The order of the low levels of BeH₂⁴⁺ (equilateral triangle, R = 1.25 bohr)

Two electrons move in the continuum around fixed nuclei: Be, H(1) and H(2) form an equilateral triangle of side R, where R = 1.25. In atomic units Ĥ = h₁ + h₂ + 1/r₁₂, with h = −∇²/2 − 4/r_Be − 1/r_H(1) − 1/r_H(2). Energies omit the nuclear repulsion, 1/1.25 + 2·4/1.25 = 7.2. The point group is C2v, with Be at (0, 0, 0.36), H(1) at (0, 0.63, −0.72) and H(2) at (0, −0.63, −0.72). Levels are numbered 1¹A₁, 2¹A₁, … in each sector. How much of their order can be proved?

Bounds are rounded outwards (lower ones down, upper ones up). Gaps come from the printed numbers.

The states of h below −1.4 are counted by the eigenvalues above 1 of its Birman–Schwinger kernel. Expanding that in 1518 Sturmians, with a bound on the rest, shows that eigenvalue number 15 is at most 0.93, so there are only 14: 7×a₁ + 3×b₂ + 3×b₁ + a₂. Gaussian orbitals |i⟩ approximate those, and 2×b₂ + 5×a₁ + 2×b₁ + a₂ more allow for correlation. Bounds on their residuals prove h ≥ Σ eᵢ|i⟩⟨i| − 1.4(1 − P), where P projects on all 24. These are the main ones used below, with their radius about the centre of charge, their mean inverse distance from each kind of centre (which shows where they sit) and their e:

orbital | √⟨r²⟩ | ⟨1/r_Be⟩ | ⟨1/r_H(1)⟩ | e
1a₁ | 0.552 | 3.99 | 0.81 | −9.613
2a₁ | 1.07 | 1.10 | 1.28 | −4.279
1b₂ | 1.19 | 1.04 | 0.95 | −3.605
1b₁ | 1.22 | 1.09 | 0.72 | −3.357
3a₁ | 1.6 | 1.09 | 0.54 | −3.026
2b₂ | 1.7 | 0.74 | 0.82 | −2.197
4a₁ | 1.9 | 0.73 | 0.74 | −2.132

Without repulsion a configuration has its bare energy, the sum of its e. A state with an electron outside P is only known to lie above −9.613 − 1.4 = −11.013, a ceiling on every bound from these orbitals. Bazley's projection restores part of the repulsion: by Cauchy–Schwarz, 1/r₁₂ is at least the operator that is (Q r₁₂ Q)⁻¹ on a set Q of configurations and 0 elsewhere, so that replacement lowers every level. Here Q holds all 576 products, and the true Ĥ in the same space gives upper bounds (16 s). Each gap is relative to the level's distance below the one-electron ion at −9.612.

level | leading configuration (uncertified) | its bare energy | lower | upper | gap
1¹A₁ | (1a₁)² 98% | −9.613 − 9.613 = −19.226 | −17.098 | −16.876 | 3.1%
1³A₁ | 1a₁ 2a₁ 98% | −9.613 − 4.279 = −13.892 | −13.031 | −13.014 | 0.50%
2¹A₁ | 1a₁ 2a₁ 96% | −9.613 − 4.279 = −13.892 | −12.907 | −12.851 | 1.7%
1³B₂ | 1a₁ 1b₂ 97% | −9.613 − 3.605 = −13.218 | −12.338 | −12.318 | 0.74%
1¹B₂ | 1a₁ 1b₂ 95% | −9.613 − 3.605 = −13.218 | −12.265 | −12.228 | 1.4%
1³B₁ | 1a₁ 1b₁ 97% | −9.613 − 3.357 = −12.970 | −12.071 | −12.051 | 0.82%
1¹B₁ | 1a₁ 1b₁ 94% | −9.613 − 3.357 = −12.970 | −11.990 | −11.951 | 1.7%
2³A₁ | 1a₁ 3a₁ 96% | −9.613 − 3.026 = −12.639 | −11.835 | −11.815 | 0.91%
3¹A₁ | 1a₁ 3a₁ 92% | −9.613 − 3.026 = −12.639 | −11.744 | −11.689 | 2.6%
2³B₂ | 1a₁ 2b₂ 97% | −9.613 − 2.197 = −11.810 | −11.168 | −11.114 | 3.6%
3³A₁ | 1a₁ 4a₁ 90% | −9.613 − 2.132 = −11.745 | −11.160 | −11.107 | 3.5%
2¹B₂ | 1a₁ 2b₂ 93% | −9.613 − 2.197 = −11.810 | −11.149 | −11.081 | 4.6%
4¹A₁ | 1a₁ 4a₁ 93% | −9.613 − 2.132 = −11.745 | −11.120 | −11.030 | 6.3%

The same calculation puts every other level at −11.013 or above, so exactly 7·1 + 6·3 = 25 states lie lower, counting each level's spin and spatial degeneracy. The proved order is 1¹A₁ < 1³A₁ < 2¹A₁ < 1³B₂ < 1¹B₂ < 1³B₁ < 1¹B₁ < 2³A₁ < 3¹A₁ < {2³B₂, 3³A₁, 2¹B₂, 4¹A₁}, with overlapping enclosures in braces.

Separate Temple–Lehmann bounds with correlated Gaussians narrow 1¹A₁ to [−16.8905948, −16.8905775], 1³A₁ to [−13.0179903, −13.0178924] and 1³B₂ to [−12.323373, −12.323210].

Where one configuration makes up at least half of both a triplet and a singlet of the same symmetry, the best of these enclosures test Hund's rule. The means are those of the pure configuration in each spin:

configuration | levels | ⟨r₁₂⟩ | ⟨1/r₁₂⟩ | singlet − triplet | lower level
1a₁ 2a₁ | 1³A₁, 2¹A₁ | 1.28, 1.21 | 0.909, 1.10 | [0.1108924, 0.1669903] | triplet
1a₁ 1b₂ | 1³B₂, 1¹B₂ | 1.25, 1.18 | 0.945, 1.09 | [0.058210, 0.095373] | triplet
1a₁ 1b₁ | 1³B₁, 1¹B₁ | 1.23, 1.15 | 0.970, 1.13 | [0.061, 0.120] | triplet
1a₁ 3a₁ | 2³A₁, 3¹A₁ | 1.38, 1.34 | 0.864, 1.05 | [0.071, 0.146] | triplet
1a₁ 2b₂ | 2³B₂, 2¹B₂ | 1.71, 1.69 | 0.704, 0.750 | [−0.035, 0.087] | undecided
1a₁ 4a₁ | 3³A₁, 4¹A₁ | 1.93, 1.91 | 0.657, 0.731 | [−0.013, 0.130] | undecided